Concavity between exact solutions for a cosh-type well in two-dimensional hyperbolic space

(a) A particle in two-dimensional hyperbolic space of curvature −1 has H = −∇² + V with V = cosh⁴r − (16/3) cosh²r (ħ²/2m = 1), where r is the distance from a fixed point. E₀ is its lowest energy. Enclose E₀ using nearby potentials whose lowest states are known in closed form.
(b) As in (a), with V = (9/4) cosh⁴r − (35/4) cosh²r.
(c) As in (a), with V = 4 cosh⁴r − (38/3) cosh²r.

Bounds, including those on roots, are rounded outwards (lower ones down, upper ones up). Gaps and percentages come from the rounded numbers as printed.

(a) The ground state has no node, so work among radial states. Here ∇²ψ = ψ″ + ψ′ coth r, with weight sinh r. Put y = sech²r ∈ (0, 1], so that y′ = −2y tanh r, tanh²r = 1 − y and V = 1/y² − 16/(3y).

Let λ be the coefficient of 1/y in V, here −16/3. The lowest level E(λ) is a minimum of linear functions, so it is concave. With φ = e^(−(1/2)cosh²r),
  Hφ = [(λ + 4)/y − 1]φ
  H((1/y)φ) = [(λ + 8)/y² − 11/y + 2]φ
  H((1/y²)φ) = [(λ + 12)/y³ − 29/y² + 12/y]φ
At λ = −4N − 4, H keeps polynomials of degree N in 1/y, times φ. The N + 1 eigenfunctions so found have at most N nodes, so they are the lowest.

N = 0, λ = −4: E = −1.

N = 1, λ = −8: the matrix [[−1, 2], [−4, −11]] has the characteristic polynomial E² + 12E + 19, with lowest root −6 − √17, between −10.1232 and −10.1231.

N = 2, λ = −12: the matrix [[−1, 2, 0], [−8, −11, 12], [0, −4, −29]] has the characteristic polynomial E³ + 41E² + 423E + 831, with lowest root between −25.9146 and −25.9145.

The chord from N = 0 to 1 lies under the curve, so E₀ ≥ (2/3)(−1) + (1/3)(−10.1232) ≥ −4.0411. The chord from N = 2 to 1, continued, lies over it: E₀ ≤ (5/3)(−10.1231) − (2/3)(−25.9146) ≤ 0.4046.

A trial state does better. Take ψ = (1 − 2y/3)φ with φ = sech⁴r, so that ψ′/φ = (4y − 4) tanh r. Averaging over the normalized φ², ⟨yⁿ⁺¹⟩/⟨yⁿ⟩ = (2n + 7)/(2n + 9), so ⟨1/y²⟩ = 7/3, ⟨1/y⟩ = 7/5, ⟨y⟩ = 7/9, ⟨y²⟩ = 7/11 and ⟨y³⟩ = 7/13. Then
  norm = ⟨1 − 4y/3 + 4y²/9⟩ = 1 − 28/27 + 28/99 = 73/297
  kinetic = ⟨16 − 48y + 48y² − 16y³⟩ = 16 − 112/3 + 336/11 − 112/13 = 256/429
  potential = ⟨1/y² − 20/(3y) + 68/9 − 64y/27⟩ = 7/3 − 28/3 + 68/9 − 448/243 = −313/243
and E₀ ≤ (256/429 − 313/243)/(73/297) = −24023/8541 < −2.8126.

So −4.0411 ≤ E₀ ≤ −2.8126, a gap of 35% of the zero-point energy (3.54). Numerically (uncertified) E₀ ≈ −3.57387. On the same scale the lower bound misses it by 13%, and the upper bounds 0.4046 and −2.8126 by 112% and 22%.

(b) Put y = sech²r ∈ (0, 1], so that y′ = −2y tanh r, tanh²r = 1 − y and V = 9/(4y²) − 35/(4y).

Let λ be the coefficient of 1/y in V, here −35/4. With φ = e^(−(3/4)cosh²r),
  Hφ = [(λ + 27/4)/y − 3/2]φ
  H((1/y)φ) = [(λ + 51/4)/y² − 27/(2y) + 2]φ
  H((1/y²)φ) = [(λ + 75/4)/y³ − 67/(2y²) + 12/y]φ
At λ = −6N − 27/4, H keeps polynomials of degree N in 1/y, times φ.

N = 0, λ = −27/4: E = −3/2.

N = 1, λ = −51/4: the matrix [[−3/2, 2], [−6, −27/2]] has the characteristic polynomial E² + 15E + 129/4, with lowest root −15/2 − 2√6, between −12.399 and −12.3989.

N = 2, λ = −75/4: the matrix [[−3/2, 2, 0], [−12, −27/2, 12], [0, −6, −67/2]] has the characteristic polynomial E³ + 97E²/2 + 2475E/4 + 12723/8, with lowest root between −29.1381 and −29.138.

The chord from N = 0 to 1 lies under the curve, so E₀ ≥ (2/3)(−1.5) + (1/3)(−12.399) ≥ −5.133. The chord from N = 2 to 1, continued, lies over it: E₀ ≤ (5/3)(−12.3989) − (2/3)(−29.1381) ≤ −1.2394.

A trial state does better. Take ψ = (1 − 2y/3)φ with φ = sech⁵r, so that ψ′/φ = (14y/3 − 5) tanh r. Averaging over the normalized φ², ⟨yⁿ⁺¹⟩/⟨yⁿ⟩ = (2n + 9)/(2n + 11), so ⟨1/y²⟩ = 9/5, ⟨1/y⟩ = 9/7, ⟨y⟩ = 9/11, ⟨y²⟩ = 9/13 and ⟨y³⟩ = 3/5. Then
  norm = ⟨1 − 4y/3 + 4y²/9⟩ = 1 − 12/11 + 4/13 = 31/143
  kinetic = ⟨25 − 215y/3 + 616y²/9 − 196y³/9⟩ = 25 − 645/11 + 616/13 − 196/15 = 1462/2145
  potential = ⟨9/(4y²) − 47/(4y) + 38/3 − 35y/9⟩ = 81/20 − 423/28 + 38/3 − 35/11 = −1816/1155
and E₀ ≤ (1462/2145 − 1816/1155)/(31/143) = −4458/1085 < −4.1087.

So −5.1330 ≤ E₀ ≤ −4.1087, a gap of 27% of the zero-point energy (3.75). Numerically (uncertified) E₀ ≈ −4.75824. On the same scale the lower bound misses it by 10%, and the upper bounds −1.2394 and −4.1087 by 94% and 17%.

(c) Put y = sech²r ∈ (0, 1], so that y′ = −2y tanh r, tanh²r = 1 − y and V = 4/y² − 38/(3y).

Let λ be the coefficient of 1/y in V, here −38/3. With φ = e^(−cosh²r),
  Hφ = [(λ + 10)/y − 2]φ
  H((1/y)φ) = [(λ + 18)/y² − 16/y + 2]φ
  H((1/y²)φ) = [(λ + 26)/y³ − 38/y² + 12/y]φ
At λ = −8N − 10, H keeps polynomials of degree N in 1/y, times φ.

N = 0, λ = −10: E = −2.

N = 1, λ = −18: the matrix [[−2, 2], [−8, −16]] has the characteristic polynomial E² + 18E + 48, with lowest root −9 − √33, between −14.7446 and −14.7445.

N = 2, λ = −26: the matrix [[−2, 2, 0], [−16, −16, 12], [0, −8, −38]] has the characteristic polynomial E³ + 56E² + 844E + 2624, with lowest root between −32.5424 and −32.5423.

The chord from N = 0 to 1 lies under the curve, so E₀ ≥ (2/3)(−2) + (1/3)(−14.7446) ≥ −6.2482. The chord from N = 2 to 1, continued, lies over it: E₀ ≤ (5/3)(−14.7445) − (2/3)(−32.5424) ≤ −2.8792.

A trial state does better. Take ψ = (1 − 2y/3)φ with φ = sech⁵r, so that ψ′/φ = (14y/3 − 5) tanh r. Averaging over the normalized φ², ⟨yⁿ⁺¹⟩/⟨yⁿ⟩ = (2n + 9)/(2n + 11), so ⟨1/y²⟩ = 9/5, ⟨1/y⟩ = 9/7, ⟨y⟩ = 9/11, ⟨y²⟩ = 9/13 and ⟨y³⟩ = 3/5. Then
  norm = ⟨1 − 4y/3 + 4y²/9⟩ = 1 − 12/11 + 4/13 = 31/143
  kinetic = ⟨25 − 215y/3 + 616y²/9 − 196y³/9⟩ = 25 − 645/11 + 616/13 − 196/15 = 1462/2145
  potential = ⟨4/y² − 18/y + 56/3 − 152y/27⟩ = 36/5 − 162/7 + 56/3 − 152/33 = −2174/1155
and E₀ ≤ (1462/2145 − 2174/1155)/(31/143) = −18028/3255 < −5.5385.

So −6.2482 ≤ E₀ ≤ −5.5385, a gap of 17% of the zero-point energy (4.09). Numerically (uncertified) E₀ ≈ −5.93659. On the same scale the lower bound misses it by 7.6%, and the upper bounds −2.8792 and −5.5385 by 75% and 9.7%.